Casimir bounds for Cr₁₃ as a 13-site fragment of the face-centred cubic lattice

All 13 sites are Cr³⁺ (s = 3/2). H = Σ J Sᵢ·Sⱼ over 24 bonds (model values, cm⁻¹):
J = 10 on 1–3, 2–8, 3–6, 3–7, 4–5, 5–7, 5–11, 7–8, 7–12, 8–10, 9–12, 12–13
J = 4 on 1–2, 2–5, 2–7, 3–9, 4–6, 6–7, 6–12, 7–9, 7–11, 8–11, 9–10, 11–13
Bound E₀, the lowest of its 6.7×10⁷ energies, by splitting H into solvable pieces.

Bounds are rounded outwards (lower ones down, upper ones up). Gaps, the slack and its shares come from the printed numbers.

If H is a sum of pieces, E₀ is at least the sum of their lowest eigenvalues. S(A) sums the spins on the sites A, so S(A)² = Σ s(s+1) + 2Σ Sᵢ·Sⱼ. Two such spins of sizes a and b, coupled to c (written a ⊗ b → c), have S(A)·S(B) = [c(c+1) − a(a+1) − b(b+1)]/2. Images are under the 4 symmetries generated by (1 4 13 10)(2 6 11 9)(3 5 12 8).

Minimizing each bond, E₀ ≥ −12×4×(3/2)×(3/2 + 1) − 12×10×(3/2)×(3/2 + 1) = −630. That would need S₇·S(2,3,5,6,8,9,11,12) = −8×3.75 = −30, below its minimum −19.5.

A star is a site with some of its neighbours. A linear program shares the couplings among stars:
  2 S₇·S(2,3,5,6,8,9,11,12) ≥ −2×(3/2)×(12 + 1) = −39
  2 S₂·S(1,5,7,8) ≥ −2×(3/2)×(6 + 1) = −21; likewise S₆·S(3,4,7,12), S₉·S(3,7,10,12) and S₁₁·S(5,7,8,13)
  2 S₃·S(1,6,7,9) ≥ −2×(3/2)×(6 + 1) = −21; likewise S₅·S(2,4,7,11), S₈·S(2,7,10,11) and S₁₂·S(6,7,9,13)
  6 S₃·S(1,6,7) ≥ −6×(3/2)×(9/2 + 1) = −49.5; likewise S₅·S(4,7,11), S₈·S(2,7,10) and S₁₂·S(7,9,13)
  2 S₁·S(2,3) ≥ −2×(3/2)×(3 + 1) = −12; likewise S₄·S(5,6), S₁₀·S(8,9) and S₁₃·S(11,12)
Pairs in several pieces get their full J: 2×2 = 4 on 1–2, 2–5, 2–7; 6 + 2×2 = 10 on 1–3, 2–8, 3–7 (and pairs equivalent by symmetry). So E₀ ≥ −39 − 4×21 − 4×21 − 4×49.5 − 4×12 = −453. No weights do better: ⟨Sᵢ·Sⱼ⟩ = −3.1875 on 1–2, 4–6, 9–10, 11–13; −2.8125 on 1–3, 2–8, 3–6, 4–5, 5–11, 8–10, 9–12, 12–13; −2.25 on 2–5, 2–7, 3–9, 6–7, 6–12, 7–9, 7–11, 8–11; −2.625 on 3–7, 5–7, 7–8, 7–12 obeys all such inequalities at this energy. But it makes S(2,7,8)² = 11.25 + 2×(−2.25 − 2.8125 − 2.625) = −4.125, below its minimum 0.75.

Adding triangles:
  4 S₃·S(1,6,7,9) ≥ −4×(3/2)×(6 + 1) = −42; likewise S₅·S(2,4,7,11), S₈·S(2,7,10,11) and S₁₂·S(6,7,9,13)
  2 S₃·S(1,6,7) ≥ −2×(3/2)×(9/2 + 1) = −16.5; likewise S₅·S(4,7,11), S₈·S(2,7,10) and S₁₂·S(7,9,13)
  4 S₁·S(2,3) ≥ −4×(3/2)×(3 + 1) = −24; likewise S₄·S(5,6), S₁₀·S(8,9) and S₁₃·S(11,12)
  2 S(2,7,8)² ≥ 2×(1/2)×(3/2) = 1.5; likewise S(3,6,7)², S(5,7,11)² and S(7,9,12)²
Pairs in several pieces get their full J: 2×4 + 2 = 10 on 1–3, 2–8, 3–7 (and pairs equivalent by symmetry). Subtract the squares' s(s+1) terms, 24×3.75 = 90. So E₀ ≥ −4×42 − 4×16.5 − 4×24 + 4×1.5 − 90 = −414. Bicliques such as S(2,11)·S(5,7,8) gain nothing.

S(A)², S(B)² and S(A)·S(B) commute, so mixed pieces are solvable too, bonded or not:
  −S₁·S(3,6,7,9) + 0.35 S(3,6,7,9)² is least at 3/2 ⊗ 2 → 7/2: −3 + 0.35×6 = −0.9 [4 images]
  3.3 S₃·S(1,6,7,9) + 0.5 S(1,6,7,9)² is least at 3/2 ⊗ 4 → 5/2: 3.3×(−7.5) + 0.5×20 = −14.75 [4 images]
  −0.3 S₁·S(3,6,7) + 0.15 S(3,6,7)² is least at 3/2 ⊗ 3/2 → 3: −0.3×2.25 + 0.15×3.75 = −0.1125 [4 images]
  5.7 S₃·S(1,6,7) + 0.95 S(1,6,7)² is least at 3/2 ⊗ 9/2 → 3: 5.7×(−8.25) + 0.95×24.75 = −23.5125 [4 images]
  2.3 S₁·S(2,3) ≥ −2.3×(3/2)×(3 + 1) = −13.8; likewise S₄·S(5,6), S₁₀·S(8,9) and S₁₃·S(11,12)
  −1.6 S₇·S(1,2) + 0.85 S(1,2)² is least at 3/2 ⊗ 1 → 5/2: −1.6×1.5 + 0.85×2 = −0.7 [4 images]
  −1.6 S₁·S₆ ≥ −1.6×(3/2)×(3/2) = −3.6; likewise S₂·S₁₀, S₄·S₁₁ and S₉·S₁₃
  −3.4 S₂·S₁₁ ≥ −3.4×(3/2)×(3/2) = −7.65; likewise S₆·S₉
Pairs in several pieces get their full J: 2.3 + 1.7 = 4 on 1–2; 5.7 + 3.3 + 2.3 − 0.3 − 1 = 10 on 1–3; 1.9 + 1 − 0.3 − 1 − 1.6 = 0 on 1–6, 1–7; 1 − 1 = 0 on 1–9; 3.3 + 0.7 = 4 on 2–5; 1.9 + 2×1 + 2×0.7 + 0.3 − 1.6 = 4 on 2–7; 5.7 + 3.3 + 0.7 + 0.3 = 10 on 2–8, 3–7; 2×1 + 2×0.7 − 3.4 = 0 on 2–11 (and pairs equivalent by symmetry). Subtract the squares' s(s+1) terms, 33.6×3.75 = 126. So E₀ ≥ −4×0.9 − 4×14.75 − 4×0.1125 − 4×23.5125 − 4×13.8 − 4×0.7 − 4×3.6 − 2×7.65 − 126 = −370.8.

Any state's mean energy bounds E₀ from above. A collinear state with 2, 3, 4, 10, 11, 12 down frustrates 5–7, 6–7, 7–8, 7–9 and gives −10×22.5 − 10×9 + 2×9 + 2×22.5 = −252. In a coupled state Sᵢ acts as gᵢS(A) (projection theorem), with g = 1 at first. Joining A to B adds the energy K times the product S(A)·S(B), where K = Σ J gᵢgⱼ over the bonds between them:
  Align S(1,6,9,13) to 6: g = 1/4.
  Align S(2,10) to 3: g = 1/2.
  Align S(3,12) to 3: g = 1/2.
  Align S(4,11) to 3: g = 1/2.
  S(4,11) with S₅, 3 ⊗ 3/2 → 3/2: product (3.75 − 12 − 3.75)/2 = −6, K = 2×10×(1/2) = 10, energy −60; g scales by (12 − 6)/3.75 = 8/5 and −3/5.
  S(2,10) with S(4,5,11), 3 ⊗ 3/2 → 9/2: product (24.75 − 12 − 3.75)/2 = 4.5, K = 4×(−3/5)×(1/2) = −1.2, energy −5.4; g scales by (12 + 4.5)/24.75 = 2/3 and 1/3.
  S(2,4,5,10,11) with S₈, 9/2 ⊗ 3/2 → 3: product (12 − 24.75 − 3.75)/2 = −8.25, K = 2×10×(1/3) + 4×(4/15) = 116/15, energy −63.8; g scales by (24.75 − 8.25)/12 = 11/8 and −3/8.
  S(1,6,9,13) with S(2,4,5,8,10,11), 6 ⊗ 3 → 3: product (12 − 42 − 12)/2 = −21, K = 2×4×(1/4)×(11/24) + 2×4×(1/4)×(11/30) = 1.65, energy −34.65; g scales by (42 − 21)/12 = 7/4 and −3/4.
  S(1,2,4,5,6,8,9,10,11,13) with S₇, 3 ⊗ 3/2 → 9/2: product (24.75 − 12 − 3.75)/2 = 4.5, K = 4×(−11/32) + 10×(33/160) + 2×4×(7/16) + 10×(9/32) + 4×(−11/40) = 5.9, energy 26.55; g scales by (12 + 4.5)/24.75 = 2/3 and 1/3.
  S(1,2,4…11,13) with S(3,12), 9/2 ⊗ 3 → 3/2: product (3.75 − 24.75 − 12)/2 = −16.5, K = 4×10×(7/24)×(1/2) + 2×4×(7/24)×(1/2) + 2×10×(1/3)×(1/2) = 31/3, energy −170.5.
So E₀ ≤ −60 − 5.4 − 63.8 − 34.65 + 26.55 − 170.5 = −307.8, with S = 3/2.

method | certified E₀ | relative gap to −336.62
24 bonds | ≥ −630.00 | 87%
+ 339 stars | ≥ −453.00 | 35%
+ 8 triangles | ≥ −414.00 | 23%
+ 18 bicliques | ≥ −414.00 | 23%
30 pieces as above | ≥ −370.80 | 10%
best mixed pieces found on pairs, ≤ 6 connected sites, stars or bicliques (0.4 s) | ≥ −370.21 | 10%
SDP, ⟨O†O⟩ ≥ 0 for O linear in the spins (21 moments, <0.1 s) | ≥ −463.01 | 38%
SDP, O quadratic (807 moments, 1 s) | ≥ −342.19 | 1.7%
collinear | ≤ −252.00 | 25%
coupled | ≤ −307.80 | 8.6%
matrix-product state (80 multiplets kept, S = 1/2, 2 s) | ≤ −336.62 | 0

Uncertified ⟨Sᵢ·Sⱼ⟩, averaged over images, in the matrix-product state (coupled state in brackets): −2.54 (−2.17) on 1–2, −2.76 (−2.64) on 1–3, −1.92 (−2.09) on 2–5, 0.12 (0.29) on 2–7, −2.42 (−2.64) on 2–8, −1.49 (−0.83) on 3–7. The last split's slack, −336.62 + 370.8 = 34.18, divides among its pieces by how far their means in that state (from unrounded correlations) exceed their minima:
piece | mean | minimum | share with images
−S₁·S(3,6,7,9) + 0.35 S(3,6,7,9)² | 0.8 | −0.9 | 20%
5.7 S₃·S(1,6,7) + 0.95 S(1,6,7)² | −21.87 | −23.5125 | 19%
2.3 S₁·S(2,3) | −12.18 | −13.8 | 19%
−1.6 S₇·S(1,2) + 0.85 S(1,2)² | 0.77 | −0.7 | 17%
3.3 S₃·S(1,6,7,9) + 0.5 S(1,6,7,9)² | −13.83 | −14.75 | 11%
−0.3 S₁·S(3,6,7) + 0.15 S(3,6,7)² | 0.54 | −0.1125 | 8%
−3.4 S₂·S₁₁ | −7.07 | −7.65 | 3%
−1.6 S₁·S₆ | −3.35 | −3.6 | 3%